Be³⁺, 0.8 bohr off the centre of a cavity of radius 4, m = 1: a two-sided bound from Temple's inequality, and the terms that raise the lower bound

An electron moves at distance a from a nucleus A of charge 4, fixed on the z axis at z = −0.4. Its distance from the point B on that axis at z = 0.4 is b, and a hard wall confines it to b ≤ 4. E is the lowest level with angular momentum 1 about the z axis. In atomic units
  H = −∇²/2 + V, with V = −4/a.
The task is to bound E from both sides, without a basis set. Proved bounds are rounded outwards at each step, starting from unrounded values. The window and the final percentages come from the printed energies, and a number after “at most” is rounded up.

The configurations are |a − b| ≤ 0.8 ≤ a + b with b ≤ 4. Let c = (a² + b² − 0.64)/(2ab), the cosine of the angle between the directions to A and B. The lowest state is unique and has no nodes beyond those that its symmetry forces, so it is χ times a function of a and b, where χ = x + iy. As ∇²χ = 0, ∇²(χf) = χΔf, where Δf = ∇²f + 2∇χ·∇f/χ. Then
  |∇a|² = 1, |∇b|² = 1, ∇a·∇b = c, Δa = 4/a, Δb = 4/b.

Let E₁ be the next level among states of this form, or the start of their continuum if there is none. On these states (H − E)(H − E₁) ≥ 0, as no level lies between. For a trial state with mean ⟨H⟩ < E₁ and variance σ² = ⟨H²⟩ − ⟨H⟩², that gives
  ⟨H⟩ − σ²/(E₁ − ⟨H⟩) ≤ E ≤ ⟨H⟩ (Temple's inequality).
E₁ may be replaced by a proved lower bound that is still above ⟨H⟩, but not by a variational estimate, which is too high. So first bound E₁ from below.

Share the kinetic energy between K = −κ∇²/2 − 4/a and L = −η²∇²/2, with κ + η² = 1.
Take K first, without the wall. This is hydrogen-like, with levels −8/(κn²), and among all states with this angular momentum about the axis there is one with n = 2 below those with n = 3. So its two lowest levels are at least K₀ = −2/κ and K₁ = −8/(9κ).
Now take L. The kinetic energy's levels are η²j²/32, where for the two lowest of this symmetry j is the first zero of the Bessel function of order 3/2 (j² > 20.19) or 5/2 (j² > 33.21). So its two lowest levels are at least L₀ = 0.6309η² and L₁ = 1.037η².
By Weyl's inequality, E₁ is at least K₁ + L₀ and at least K₀ + L₁. Scan η from 0 to 0.95 in steps of 0.05. Some of the results, including the best, are:
  η | K₁ + L₀ | K₀ + L₁
  0 | −0.89 | −2.00
  0.3 | −0.93 | −2.11
  0.6 | −1.17 | −2.76
  0.9 | −4.17 | −9.69
The best is η = 0, which proves E₁ ≥ −0.89.

So use E₁ ≥ −0.89. Now take ψ = χwP exp(−S), where w = 16 − b² vanishes on the wall. For any function g,
  H(χg exp(−S)) = χ(Wg + ∇S·∇g − Δg/2) exp(−S), with W = V + ΔS/2 − |∇S|²/2.
The variance is the mean square of Hψ/ψ − ⟨H⟩, the deviation of the local energy. Each round shows how much of it lies in a few regions, but chooses its term by scanning a fixed list of 10 terms for P and 2 for S. A constant in a denominator is tried at two values, and the better is used. Terms are ranked by the lower bound that they give. The best term, one of the next four, the one with the lowest ⟨H⟩ and a few drawn at random are shortlisted and optimized more thoroughly, and the best of them is kept. A large variational calculation, which is no part of the proof, is done first to set the regions and the constants, to measure gains and to judge when to stop.
The tables below are only computed. Those of the shortlists use unrounded values, and leave out near-ties with the best. For each state that is kept, P is optimized again after S is rounded, and ⟨H⟩ and σ² are enclosed by quadrature with rigorous error bounds.

Start with S = 1.94a and P = 1.
Then ⟨H⟩ ≈ −1.98009 and σ² ≤ 0.0259. Temple's correction is at most 0.0259/1.09 ≤ 0.0238, which proves −2.0039 ≤ E ≤ −1.9800.

Round 1. The variance in a few regions, which may overlap, is:
  region | probability | share of σ² | mean deviation there
  a < 0.56 | 9% | 5% | 0.02
  a > 2.1 | 4% | 41% | −0.37
  b > 2.3 | 4% | 49% | −0.48
With all the parameters optimized again for each shortlisted term:
  term | its coefficient | ⟨H⟩ | σ² | lower bound
  a⁴ in P | 0.010 | −1.988533 | 0.0134 | −2.00073
  b² in S | −0.065 | −1.994863 | 0.00371 | −1.99822
  b²/(3 + a) in P | 0.20 | −1.988355 | 0.0125 | −1.99974
  a² in S | −0.093 | −1.988412 | 0.0127 | −1.99998
Keep b² in S. Rounded, S = 2.01a − 0.07b² and P = 1.
Then ⟨H⟩ ≈ −1.995247 and σ² ≤ 0.00332. Temple's correction is at most 0.00332/1.10 ≤ 0.00302, which proves −1.99827 ≤ E ≤ −1.99524.

Round 2. The variance in a few regions, which may overlap, is:
  region | probability | share of σ² | mean deviation there
  a < 0.56 | 8% | 2% | 0.017
  a > 2.1 | 6% | 92% | −0.10
  b > 2.3 | 7% | 94% | −0.11
With all the parameters optimized again for each shortlisted term:
  term | its coefficient | ⟨H⟩ | σ² | lower bound
  ab⁴ in P | 0.0010 | −1.9964210 | 2.71×10⁻⁴ | −1.996666
  a⁴ in P | 0.0045 | −1.9954905 | 0.00185 | −1.997168
  ab² in P | 0.0096 | −1.9961307 | 0.00177 | −1.99773
  a² in S | −0.022 | −1.9952750 | 0.00313 | −1.99811
Keep ab⁴ in P. Rounded, S = 2a − 0.065b² and P = 1 + 0.001ab⁴.
Then ⟨H⟩ ≈ −1.9964427 and σ² ≤ 2.49×10⁻⁴. Temple's correction is at most 2.49×10⁻⁴/1.10 ≤ 2.27×10⁻⁴, which proves −1.996670 ≤ E ≤ −1.996442.

Round 3. The variance in a few regions, which may overlap, is:
  region | probability | share of σ² | mean deviation there
  a < 0.56 | 8% | 1% | −0.0025
  a > 2.1 | 7% | 93% | 0.027
  b > 2.3 | 8% | 93% | 0.022
With all the parameters optimized again for each shortlisted term:
  term | its coefficient | ⟨H⟩ | σ² | lower bound
  a⁴ in P | −0.0023 | −1.9963963 | 2.39×10⁻⁴ | −1.996612
  a² in S | no gain (meaning under about 1% of what is left to gain)
  b² in P | −0.026 | −1.9964757 | 1.05×10⁻⁴ | −1.996571
  ab² in P | −0.0036 | −1.9964815 | 1.64×10⁻⁴ | −1.996629
  a in P | −0.090 | −1.9964729 | 1.63×10⁻⁴ | −1.996620
Keep b² in P, although ab² in P gives a lower ⟨H⟩. Rounded, S = 2a − 0.09b² and P = 1 + 0.00076ab⁴ − 0.024b².
Then ⟨H⟩ ≈ −1.99647797 and σ² ≤ 1.04×10⁻⁴. Temple's correction is at most 1.04×10⁻⁴/1.10 ≤ 9.46×10⁻⁵, which proves −1.9965726 ≤ E ≤ −1.9964779.

Round 4. The variance in a few regions, which may overlap, is:
  region | probability | share of σ² | mean deviation there
  a < 0.56 | 8% | 2% | −0.0018
  a > 2.1 | 7% | 61% | 0.005
  b > 2.3 | 8% | 74% | −0.003
With all the parameters optimized again for each shortlisted term:
  term | its coefficient | ⟨H⟩ | σ² | lower bound
  a in P | 0.072 | −1.99647761 | 9.30×10⁻⁵ | −1.9965617
  a³ in P | no gain
  b⁴ in P | 0.0034 | −1.99651178 | 1.02×10⁻⁵ | −1.9965210
Keep b⁴ in P. Rounded, S = 2.0004a − 0.127b² and P = 1 − 0.00013ab⁴ − 0.064b² + 0.00345b⁴.
Then ⟨H⟩ ≈ −1.99651104 and σ² ≤ 1.13×10⁻⁵. Temple's correction is at most 1.13×10⁻⁵/1.10 ≤ 1.03×10⁻⁵, which proves −1.9965214 ≤ E ≤ −1.9965110.

Round 5. The variance in a few regions, which may overlap, is:
  region | probability | share of σ² | mean deviation there
  a < 0.56 | 8% | 2% | 0.0007
  a > 2.1 | 7% | 67% | −0.004
  b > 2.3 | 8% | 70% | −0.004
With all the parameters optimized again for each shortlisted term:
  term | its coefficient | ⟨H⟩ | σ² | lower bound
  ab² in P | 0.0011 | −1.99651259 | 8.33×10⁻⁶ | −1.9965201
  a² in S | −0.0014 | −1.99651225 | 9.29×10⁻⁶ | −1.9965206
  a² in P | 0.0010 | −1.99651234 | 9.35×10⁻⁶ | −1.9965208
  a in P | 0.020 | −1.99651266 | 7.89×10⁻⁶ | −1.9965198
  a³b² in P | 0.00020 | −1.99651259 | 7.05×10⁻⁶ | −1.9965190
  b²/(3 + a) in P | −0.017 | −1.99651273 | 7.89×10⁻⁶ | −1.9965199
Keep a³b² in P, although b²/(3 + a) in P gives a lower ⟨H⟩. Rounded, S = 2a − 0.14b² and P = 1 − 0.00061ab⁴ − 0.0775b² + 0.00486b⁴ + 0.00021a³b².
Then ⟨H⟩ ≈ −1.996512643 and σ² ≤ 7.08×10⁻⁶. Temple's correction is at most 7.08×10⁻⁶/1.10 ≤ 6.44×10⁻⁶, which proves −1.99651909 ≤ E ≤ −1.99651264.
The last table's best bound is within the search's tolerance of the large calculation's E, so stop here.

The window is 6.5×10⁻⁶ wide. The large variational calculation gives E ≈ −1.99651402 and E₁ ≤ −0.77 (computed). So 79% of the window lies below E, and a better bound on E₁ could cut Temple's correction by at most 10%.